The 0–0 Franck–Condon factor for ¹²C¹⁴N⁻ → ¹²C¹⁴N

In the photodetachment of ¹²C¹⁴N⁻, each electronic state has a vibrational Hamiltonian H = −B d²/dρ² + V on ρ = r/rₑ > 0, where r is the bond length and z = 1 − 1/ρ. In cm⁻¹, for the reduced mass 6.4622 u, without rotation or electron spin:

¹²C¹⁴N⁻ (¹Σ⁺): rₑ = 1.183 Å, B = 1.864, V = 575000z² − 360000z³ − 720000z⁴ − 70000z⁵ + 7500000z⁶, fitted to CCSD(T)/def2-TZVPPD energies from 1.00 to 1.45 Å.
¹²C¹⁴N (²Σ⁺): rₑ = 1.178 Å, B = 1.88, V = 567000z² − 370000z³ − 880000z⁴ − 320000z⁵ + 10000000z⁶, fitted to CCSD(T)/def2-TZVPP energies from 0.99 to 1.45 Å.

Outside those ranges each V is only made to keep a single well. These rounded numbers define the problem. Use energy bounds to enclose q, the squared overlap in r of the two exact ground states. All claims are about this model, not about experiment.

Bounds, including any figure marked "at least", are rounded outwards (lower ones down, upper ones up), with Eckart's ε − L and α rounded up, and β − L down. Percentages, ratios and ⟨V⟩ (as ε less the kinetic energy) come from the printed numbers, but ε − L for several functions does not.

If a trial state has energy ε, and L ≤ E₀ and ε < β ≤ E₁, then Eckart's inequality limits its angle α from the ground state: sin²α ≤ (ε − L)/(β − L), in radians. A better L is Temple's, ε − σ²/(β − ε), where σ² is the energy variance. Kratzer's potential D(z − η)² supplies a first L, and β, through its levels D(1 − η)²(1 − g/n²), with g = D/B and n = v + ½ + √(g + ¼).

For ¹²C¹⁴N⁻, V ≥ 461800(z − 0.00026)² − 0.2 (g = 247750) gives L = 926, and V ≥ 463000(z − 0.0007)² − 2 gives β = 2769. The state ρ^554.47 exp(−553ρ) has kinetic energy 1.864·553²/1107.94 = 514.494 and ⟨V⟩ ≈ 517.185, so ε ≤ 1031.679. Then sin²α ≤ 106/1843, and α ≤ 0.243. Its energy variance is 561.8, so Temple's bound is L = 1031.355, which gives sin²α ≤ 0.324/1737 and α ≤ 0.0137. On a grid, uncertified, α = 0.0040.

For ¹²C¹⁴N, V ≥ 449500(z − 0.0003)² − 0.2 (g = 239100) gives L = 917, and V ≥ 450000(z − 0.0008)² − 2 gives β = 2740. The state ρ^547.5 exp(−546ρ) has kinetic energy 1.88·546²/1094 = 512.302 and ⟨V⟩ ≈ 516.065, so ε ≤ 1028.367. Then sin²α ≤ 112/1823, and α ≤ 0.251. Its energy variance is 625.2, so Temple's bound is L = 1028.001, which gives sin²α ≤ 0.366/1711 and α ≤ 0.0147. On a grid, uncertified, α = 0.0042.

In r the trial states decay as exp(−467.45562r) and exp(−463.49745r), and peak at 1.1861 and 1.1812 Å. With I(n, k) = Γ(n)/kⁿ their overlap is

I(1102.97, 930.95307)/√(I(1109.94, 934.91124)·I(1096, 926.9949)) ≈ 0.99764 ≈ cos 0.06878.

Angles between states obey the triangle inequality, so with Temple's bounds the exact states are 0.06878 ± 0.0284 apart, and 0.9905 ≤ q ≤ 0.9984. The table's later rows mix in neighbouring powers of ρ, equally on both sides, and θ is the angle between the two trial states.

functions | L from | ε − L of ¹²C¹⁴N⁻ | α of ¹²C¹⁴N⁻ | ε − L of ¹²C¹⁴N | α of ¹²C¹⁴N | θ | q | width/0.9952393 | time
1 | Kratzer | 106 | 0.243 | 112 | 0.251 | 0.0688 | [0.71, 1.00] | 29% | –
1 | Temple | 0.324 | 0.0137 | 0.366 | 0.0147 | 0.06878 | [0.9905, 0.9984] | 0.79% | 4 ms
3 | Temple | 0.326 | 0.0138 | 0.365 | 0.0147 | 0.06906 | [0.9905, 0.9984] | 0.79% | 10 ms
5 | Temple | 4.98×10⁻⁵ | 0.000170 | 6.65×10⁻⁵ | 0.000198 | 0.0690565 | [0.99518, 0.99529] | 0.011% | 10 ms
7 | Temple | 9.23×10⁻⁶ | 7.29×10⁻⁵ | 1.50×10⁻⁵ | 9.37×10⁻⁵ | 0.0690564 | [0.995215, 0.995262] | 0.0047% | 20 ms
9 | Temple | 4.17×10⁻⁹ | 1.55×10⁻⁶ | 7.61×10⁻⁹ | 2.11×10⁻⁶ | 0.069056391 | [0.9952382, 0.9952393] | 0.00011% | 30 ms

Three functions gain almost nothing over one. From 1 to 9 functions the sum of Temple's two gaps shrinks 5.9×10⁷-fold, but that of the angles, which go as their square roots, only 7800-fold. In the last row ¹²C¹⁴N contributes 58% of the total. Harmonic states exp(−a(r − rₑ)²/2), with a₁ = 396.864 and a₂ = 395.751 Å⁻² and centres 0.005 Å apart, would give q = [2√(a₁a₂)/(a₁ + a₂)]·exp(−0.005²a₁a₂/(a₁ + a₂)) ≈ 0.995057, too low by at least 0.00018. Since q > ½, no other level of ¹²C¹⁴N can take a larger share than v = 0. The nine functions put the zero-point energies in [1031.5861, 1031.5862] and [1028.2630, 1028.2631], so it changes by an amount in [−3.32320, −3.32300] cm⁻¹.

Gaps and ratios use the printed bounds unless stated. Intermediate decimals and uncertified values are each rounded from full precision.